Temple's bound by hand for the lowest Pᵉ level of charges −1, −1, +2 with masses 4, 1, ∞

Particles 1, 2 and 3 have charges −1, −1, +2 and masses 4, 1, ∞, and move in continuous space. With ħ = 1,
H = p₁²/8 + p₂²/2 − 2/r₁ − 2/r₂ + 1/r₁₂,
where r₁ and r₂ are measured from particle 3.
The Pᵉ sector has L = 1 and even parity. It has no s orbitals, so its continuum starts at E∞ = −2, the 2p energy of the pair (1, 3). Enclose its lowest level E₁ with a single exponential, relative to the binding energy B = E∞ − E₁.

Bounds are rounded outwards (lower ones down, upper ones up). Gaps and the final percentages come from the printed numbers.

The next level. Removing the positive term 1/r₁₂ lowers the first levels to −2.5 (2p2p), −20/9 (2p3p), −2.125 (2p4p) and −2.08 (2p5p). On 2p2p, 2p3p and 2p4p, r₁₂ has the matrix D ≈ [2.5904, −0.86335, −0.35820; −0.86335, 6.2907, −1.8685; −0.35820, −1.8685, 11.523], and by Cauchy–Schwarz 1/r₁₂ is at least the operator that is D⁻¹ on them and 0 elsewhere (Bazley's projection). Adding D⁻¹ to their energies gives [−2.089738, 0.063134, 0.022991; 0.063134, −2.045498, 0.030619; 0.022991, 0.030619, −2.032537], with eigenvalues −2.13453, −2.05807 and −1.97518. 2p5p and the higher states stay put, so, rounding down, E₂ ≥ −2.08. With no level in between, (H − E₁)(H + 2.08) ≥ 0, which is Temple's E₁ ≥ ⟨H⟩ − σ²/(−2.08 − ⟨H⟩) for a state with ⟨H⟩ < −2.08 and variance σ².

An uncorrelated function. Take φ = A exp(−4r₁ − 0.4r₂), with wⱼ = xⱼ + iyⱼ, A = w₁z₂ − z₁w₂ and θᵢ the angle at particle i:
Hφ/φ = −2.08 − 1.2/r₂ + 1/r₁₂.
Here ⟨1/r₂⟩ = 0.2 and ⟨1/r₁₂⟩ ≈ 0.1981, so ⟨H⟩ ≈ −2.08000 − 0.24000 + 0.19810 = −2.1219. Also ⟨1/r₁₂²⟩ ≈ 0.05191, ⟨1/r₂²⟩ = 4/75 and ⟨1/(r₂r₁₂)⟩ ≈ 0.05212. The covariances of 1/r₂ and 1/r₁₂ are
[0.01333, 0.01250; 0.01250, 0.01267].
Weighted by the coefficients in Hφ/φ, the diagonal gives 0.019195 + 0.012670 and the cross terms −0.030000, so σ² ≈ 0.001865. Subtracting 0.001865/0.0419 gives −2.1665 ≤ E₁ ≤ −2.1219.

A correlated function. Take φ = A exp(−4r₁ − 0.5r₂ + 0.05r₁₂):
Hφ/φ ≈ −2.12656 − 1/r₂ + 0.875/r₁₂ + 0.05 cos θ₁ + 0.025 cos θ₂.
Here ⟨1/r₂⟩ ≈ 0.225300, ⟨1/r₁₂⟩ ≈ 0.221998, ⟨cos θ₁⟩ ≈ 0.123499 and ⟨cos θ₂⟩ ≈ 0.987992, so ⟨H⟩ ≈ −2.12656 − 0.22530 + 0.19425 + 0.00617 + 0.02470 = −2.12674, which rounds up to −2.1267. The covariances of 1/r₂, 1/r₁₂, cos θ₁ and cos θ₂ are
[0.0169943, 0.0155944, 0.00779718, −0.00222725; 0.0155944, 0.0157301, −2.61593e-4, −0.00209274; 0.00779718, −2.61593e-4, 0.197432, −0.00104637; −0.00222725, −0.00209274, −0.00104637, 7.62453e-4].
Weighted by the coefficients in Hφ/φ, the diagonal gives 0.016994 + 0.012043 + 0.000494 + 0.0000005 and the cross terms −0.028076, so σ² ≈ 0.001456. Subtracting 0.001456/0.0467 gives −2.1579 ≤ E₁ ≤ −2.1267.

For scale, a separate calculation with 91 Hylleraas terms gives −2.129872 ≤ E₁ ≤ −2.129816, whose upper end gives B ≈ 0.130. These are several choices of exp(−αr₁ − βr₂ + γr₁₂), some tuned on a coarse grid:
choice | α, β, γ | E₁ ≤ | σ² | E₁ ≥ | gap/B
hydrogenic | 4, 1, 0 | −2.0257 | 0.0659 | none, as ⟨H⟩ > −2.08 | –
tuned for ⟨H⟩ at γ = 0 | 4, 0.5, 0 | −2.1286 | 0.00221 | −2.1741 | 0.35
tuned for Temple at γ = 0 | 4, 0.4, 0 | −2.1219 | 0.001865 | −2.1665 | 0.34
tuned for ⟨H⟩ | 4, 0.6, 0.05 | −2.1290 | 0.001694 | −2.1636 | 0.27
tuned for Temple | 4, 0.5, 0.05 | −2.1267 | 0.001456 | −2.1579 | 0.24
exact cusps | 4, 1, 0.4 | −2.11053 | 0.02954 | −3.079 | 7.4

One more term, ψ = (1 + t f) A exp(−4r₁ − 0.5r₂ + 0.05r₁₂), with t chosen for the lower bound:
f | t | E₁ ≤ | σ² | E₁ ≥ | gap/B
r₁₂² | −0.0012 | −2.1275 | 0.001374 | −2.1565 | 0.22
r₁r₂ cos θ₃ | 0.0039 | −2.1267 | 0.001331 | −2.1553 | 0.22
The table leaves out f = r₁₂, (r₁ − r₂)², r₁r₂, r₁, r₂, r₂² and (r₁₂ − r₂), each of which removes under 3% of the lower bound's error. For f = r₁r₂ cos θ₃, in Lehmann's form, E₁ ≥ −2.08 + ‖(H + 2.08)ψ‖²/⟨ψ|H + 2.08|ψ⟩ ≈ −2.08 − (0.003641 − 0.06113t + 7.688t²)/(0.04674 + 0.02869t − 4.736t²), which at t = 0.0039 is at least −2.1553.

Measured from −2.129816, that function's upper bound is 2.4% of B higher and its lower bound 20% lower, against 280% without repulsion. Bazley's small matrix itself gives E₁ ≥ −2.1346, which is 3.7% lower, and so beats every Temple bound from these one- and two-term functions.